The best order of 7 unequal ions in a linear harmonic trap

7 classical particles move on the x axis: 3 of kind A (charge q = 2, trap energy x²), 3 of kind B (charge q = 6, trap energy 3x²) and 1 of kind C (charge q = 9, trap energy 4.5x²). A pair at distance r adds qq′/r. Find the order in the ground state, and enclose its energy E₀.

Bounds, including the cost of other orders, are rounded outwards (lower ones down, upper ones up), and the closest rival's energy down and its slack up. Percentages come from the printed bounds.

Clusters first. Write each trap energy as kx²/2. The k total 33, so Lagrange's identity bounds the trap energy below by Σ_pairs kk′r²/66, and each pair can be minimized alone.
pair | number | energy | best r | minimum
AA | 3 | (2/33)r² + 4/r | 3.208 | 1.8706
AB | 9 | (2/11)r² + 12/r | 3.208 | 5.6118
AC | 3 | (3/11)r² + 18/r | 3.208 | 8.4177
BB | 3 | (6/11)r² + 36/r | 3.208 | 16.8354
BC | 3 | (9/11)r² + 54/r | 3.208 | 25.2530
So E₀ ≥ 207.63. The sum of a triple's three such pair energies has the minimum (certified as below) AAA 6.261 (×1), ABA 14.036 (×9), ACA 19.729 (×3), ABB 30.393 (×9), ACB 41.929 (×9), BBB 56.351 (×1), BCB 74.239 (×3). Each pair lies in 5 triples, and dividing the total by 5 gives E₀ ≥ 224.34. The 35 clusters of 4, divided by 10, give 238.76. The 21 clusters of 5, divided by 10, give 250.51.

In a fixed order each pair energy is convex in x′ − x, so it lies above its tangent at trial positions, a constant force qq′/r². The particles then decouple. With G the net force on one from the others, minimizing kx²/2 − Gx gives E ≥ E_trial − Σ (kx − G)²/(2k) for that whole order. Take AABCBBA at −4.34, −3.38, −2.15, −0.44, 1.22, 2.76, 4.2. For each later particle, a row gives the distance, the pair energy and the force on that particle.
A₁ | 0.96, 4.16667, 4.34 | 2.19, 5.47945, 2.502 | 3.9, 4.61538, 1.183 | 5.56, 2.15827, 0.388 | 7.1, 1.69014, 0.238 | 8.54, 0.46838, 0.055
A₂ | 1.23, 9.7561, 7.932 | 2.94, 6.12245, 2.082 | 4.6, 2.6087, 0.567 | 6.14, 1.9544, 0.318 | 7.58, 0.5277, 0.07
B₃ | 1.71, 31.57895, 18.467 | 3.37, 10.68249, 3.17 | 4.91, 7.33198, 1.493 | 6.35, 1.88976, 0.298
C₄ | 1.66, 32.53012, 19.596 | 3.2, 16.875, 5.273 | 4.64, 3.87931, 0.836
B₅ | 1.54, 23.37662, 15.18 | 2.98, 4.02685, 1.351
B₆ | 1.44, 8.33333, 5.787
particle | G | kx | slack
A₁ | −8.706 | −8.68 | 0.00017
A₂ | −6.629 | −6.76 | 0.0043
B₃ | −12.994 | −12.9 | 0.00074
C₄ | −3.973 | −3.96 | 9.4×10⁻⁶
B₅ | 7.19 | 7.32 | 0.0014
B₆ | 16.715 | 16.56 | 0.0020
A₇ | 8.397 | 8.4 | 2.3×10⁻⁶
The rows' pair energies sum to 18.57829 + 20.96935 + 51.48318 + 53.28443 + 27.40347 + 8.33333, and the trap adds 89.95670. The minimum for AABCBBA is therefore in [270.0001, 270.0088].

trial for AABCBBA | lower | upper | gap/E₀
equal spacing 1.4 from −4.5, matched to the equilibrium | 240 | 276 | 13%
equilibrium rounded to 0.1 | 267.7 | 270.3 | 0.96%
equilibrium rounded to 0.01 | 270.0001 | 270.0088 | 0.0032%
equilibrium rounded to 0.001 | 270.007950 | 270.008026 | 2.8×10⁻⁵%
Measured from the final upper bound, the cluster bounds leave 23%, 17%, 12% and 7.2%.

The closest rival, AABBCBA, taken at −4.37, −3.41, −2.19, −0.72, 0.93, 2.72, 4.17, has the unbalanced forces 0.04, 0.095, −0.27, 0.16, 0.04, −0.081, 0.005, so it can't go below its energy less its slack, 270.252 − 0.012 = 270.24. Certifying all 70 orders (up to reflection) at their equilibria, in interval arithmetic, took 0.2 s. The table has the lowest 14 and the highest two.
rank | order | spacings | E, at least
1 | AABCBBA | 0.96, 1.22, 1.71, 1.66, 1.55, 1.44 | 270.008017
2 | AABBCBA | 0.96, 1.21, 1.48, 1.65, 1.79, 1.45 | 270.251
3 | AACBBBA | 0.98, 1.45, 1.67, 1.43, 1.53, 1.43 | 270.895
4 | ABACBBA | 1.43, 1.12, 1.26, 1.65, 1.54, 1.44 | 270.957
5 | ABABCBA | 1.42, 1.10, 1.05, 1.63, 1.78, 1.45 | 271.39
6 | ABBACBA | 1.43, 1.52, 1.03, 1.21, 1.77, 1.45 | 271.59
7 | AABBBCA | 0.96, 1.21, 1.46, 1.42, 1.71, 1.71 | 271.80
8 | AAABCBB | 0.93, 0.80, 1.11, 1.66, 1.69, 1.65 | 271.96
9 | AABCBAB | 0.96, 1.22, 1.71, 1.64, 1.09, 1.18 | 272.00
10 | AABBCAB | 0.96, 1.21, 1.47, 1.64, 1.31, 1.20 | 272.06
11 | AAACBBB | 0.94, 0.82, 1.32, 1.64, 1.45, 1.64 | 272.27
12 | AABACBB | 0.96, 1.20, 1.07, 1.22, 1.68, 1.65 | 272.35
13 | AABCABB | 0.96, 1.22, 1.70, 1.21, 1.05, 1.62 | 272.48
14 | AAABBCB | 0.92, 0.79, 1.10, 1.43, 1.65, 1.90 | 272.70
69 | BBBAAAC | 1.62, 1.41, 0.95, 0.64, 0.66, 1.24 | 280.32
70 | BBAAABC | 1.59, 0.97, 0.62, 0.62, 0.96, 1.73 | 281.23
The first equilibrium's energy is at most 270.008018. So 270.008017 ≤ E₀ ≤ 270.008018, and the ground state is AABCBBA. Any inequivalent order costs at least 0.24 more, about 0.089% of E₀.